Bounds on ground-state correlations in the Hubbard model on the chain at n = 2/5

Spin-½ electrons move on an infinite one-dimensional lattice. The bonds are j–(j+1). Each site has two bonds.

  H = −Σ_bonds t T_ij + Σ_sites U d_i,

with T_ij = Σ_σ (c†_iσ c_jσ + h.c.), n_i = n_i↑ + n_i↓ and d_i = n_i↑ n_i↓. Here t = 1 and U = 5. There are n = 2/5 electrons per site, and e is the ground-state energy per site. What can be proved about ⟨d_0⟩ and ⟨S_0·S_1⟩, with S_i the spin at i, and about other local means, in any ground state averaged over the translations and point symmetries of H?

Bounds and proved ranges are rounded outwards (lower ends down, upper ends up), and a tiny safety margin can shift even round values. Percentages and ratios come from the printed numbers.

Averaging also over spin rotations changes none of the means bounded here. The state's expectation values (moments) have the given density, and obey four more kinds of constraint. Minimizing and maximizing a mean over all symmetric moments that do so is a semidefinite program, whose dual certifies the range.

Positivity: ⟨O†O⟩ ≥ 0 for every O on one bond, and for all linear combinations of the following. Operators are taken from windows: those of radius 0 to 7, counted in bonds, around the site 0 hold 1, 3, 5, 7, 9, 11, 13 and 15 sites. The largest supplies c_i; b_i. That of radius 4 supplies S_i; {n_i, n_i²}; c_i c_i; c†_i c_j; c_i c_j; ñ_i c_j; S_i c_j; c†_i c_j c_j; S_i S_j; S_i c_l; ñ_i c_l. Here a pair i, j is a bond; l is two bonds from i; ñ_i = n_i − 1; b_iσ = (2n_i,−σ − 1)c_iσ. Adjoints and all spin components are included. Positivity is also imposed for all O on the sites 0 1 2. These involve 759 moments and give e ≥ −0.6730.

Energy: a ground state lies below every trial state. Uncorrelated sites, filled at random so as to minimize just the on-site terms, have energy 0. A Hartree–Fock state (local spins up to 0.20, a net spin of 0.20 per site) gives e ≤ −0.6054. Matrix-product states of bond dimension 16, 40 and 100 give e ≤ −0.6558, −0.6571 and −0.6574. So the moments' energy is held below −0.6574.

Stationarity: ⟨[H, O]⟩ = 0 for every number-conserving O. A search among O of low degree gave 16 independent equations with no new moments, raising the bound to −0.6728. An example follows. We write P_ij = c†_i↑ c†_i↓ c_j↓ c_j↑ + h.c., X_ij = Σ_σ (c†_iσ c_jσ + h.c.) n_i,−σ, Y_ij = Σ_σ (c†_iσ c_jσ + h.c.)(n_i,−σ − n_j,−σ)², S_ij = ½ c†_i σ c_j + h.c. (σ being the Pauli matrices) and R_kij = c†_k↑ c†_k↓ (c_i↓ c_j↑ + c_j↓ c_i↑) + h.c.
O = Σ_σ n_i,−σ c†_iσ c_jσ − h.c., with i = 2, j = 1, gives after merging equivalent terms
  4⟨d_1⟩ − ⟨n_1 n_2⟩ + 4⟨S_1·S_2⟩ + 2⟨P_12⟩ + 2.5⟨Y_12⟩ + ⟨X_02⟩ − 0.5⟨n_2 T_13⟩ + 2⟨S_2·S_13⟩ + ⟨R_213⟩ = 0.
From the best trial state's unrounded means these terms are about 0.03, −0.08, −0.18, 0.03, 0.29, 0.06, −0.04, −0.18 and 0.07, which cancel to two decimals. Without stationarity, the moments found at the lowest and highest ⟨d_0⟩ make it −0.21 and 0.23.

Stability: the state is a ground state of H − μN for some chemical potential μ, so ⟨O†[H − μN, O]⟩ ≥ 0. This is imposed for linear combinations of one-site operators from the window of radius 4. Since μ is unknown, they have to conserve N. For Hermitian O it is the sum rule ⟨[O, [H, O]]⟩ ≥ 0:
  O = d_0 gives 2⟨X_01⟩ ≥ 0;
  O = n_0 gives 2⟨T_01⟩ ≥ 0.

The table has the proved ranges as constraints are added, and then as some are weakened again.
constraints | ⟨d_0⟩ | ⟨S_0·S_1⟩ | seconds
single bonds and energy | 0.0000 to 0.0286 | −0.0963 to 0.0179 | <0.1
positivity and energy | 0.0008 to 0.0149 | −0.0617 to −0.0155 | 8
+ stationarity | 0.0031 to 0.0103 | −0.0582 to −0.0163 | 9
+ stability | 0.0031 to 0.0103 | −0.0582 to −0.0163 | 9
all four, with the mean-field ceiling −0.6054 | 0.0000 to 0.0178 | −0.0803 to 0.0199 | 8
no energy ceiling | 0.0000 to 0.2001 | −0.1612 to 0.1001 | 6
no energy ceiling and no stability | 0.0000 to 0.2001 | −0.1617 to 0.1001 | 7
For ⟨d_0⟩, stationarity narrows the range by 49%. With no ceiling it is 28 times as wide. For ⟨S_0·S_1⟩, stationarity narrows the range by 9.3%. With no ceiling it is 6.2 times as wide.

With all constraints, the proved ranges are these, beside uncertified values.
mean | bonds apart | proved range | best trial state | mean field
⟨d_0⟩ | 0 | 0.0031 to 0.0103 | 0.0074 | 0.0000
⟨T_01⟩ | 1 | 0.673 to 0.709 | 0.694 | 0.605
⟨T_02⟩ | 2 | 0.400 to 0.570 | 0.507 | 0.187
⟨T_03⟩ | 3 | 0.110 to 0.403 | 0.317 | −0.125
⟨T_04⟩ | 4 | −0.108 to 0.232 | 0.142 | −0.151
⟨S_0·S_1⟩ | 1 | −0.0582 to −0.0163 | −0.0451 | 0.0171
⟨S_0·S_2⟩ | 2 | −0.081 to −0.013 | −0.055 | 0.038
⟨S_0·S_3⟩ | 3 | −0.111 to 0.045 | −0.031 | 0.039
⟨S_0·S_4⟩ | 4 | −0.127 to 0.122 | −0.003 | 0.039
⟨n_0 n_1⟩ | 1 | 0.056 to 0.099 | 0.082 | 0.068
⟨n_0 n_2⟩ | 2 | 0.108 to 0.161 | 0.137 | 0.151
⟨n_0 n_3⟩ | 3 | 0.096 to 0.203 | 0.152 | 0.156
⟨n_0 n_4⟩ | 4 | 0.085 to 0.231 | 0.156 | 0.154
⟨P_01⟩ | 1 | 0.003 to 0.018 | 0.013 | 0.000
⟨P_02⟩ | 2 | −0.002 to 0.017 | 0.007 | 0.000
⟨P_03⟩ | 3 | −0.012 to 0.019 | 0.003 | 0.000

The sign of the spin correlation is antiferromagnetic for ⟨S_0·S_1⟩ and ⟨S_0·S_2⟩, and left open for ⟨S_0·S_3⟩ and ⟨S_0·S_4⟩. The ranges exclude the mean-field value of 8 of these means. The energy itself is known to 2.3% of the 0.6574 gained over the uncorrelated sites: −0.6728 ≤ e ≤ −0.6574.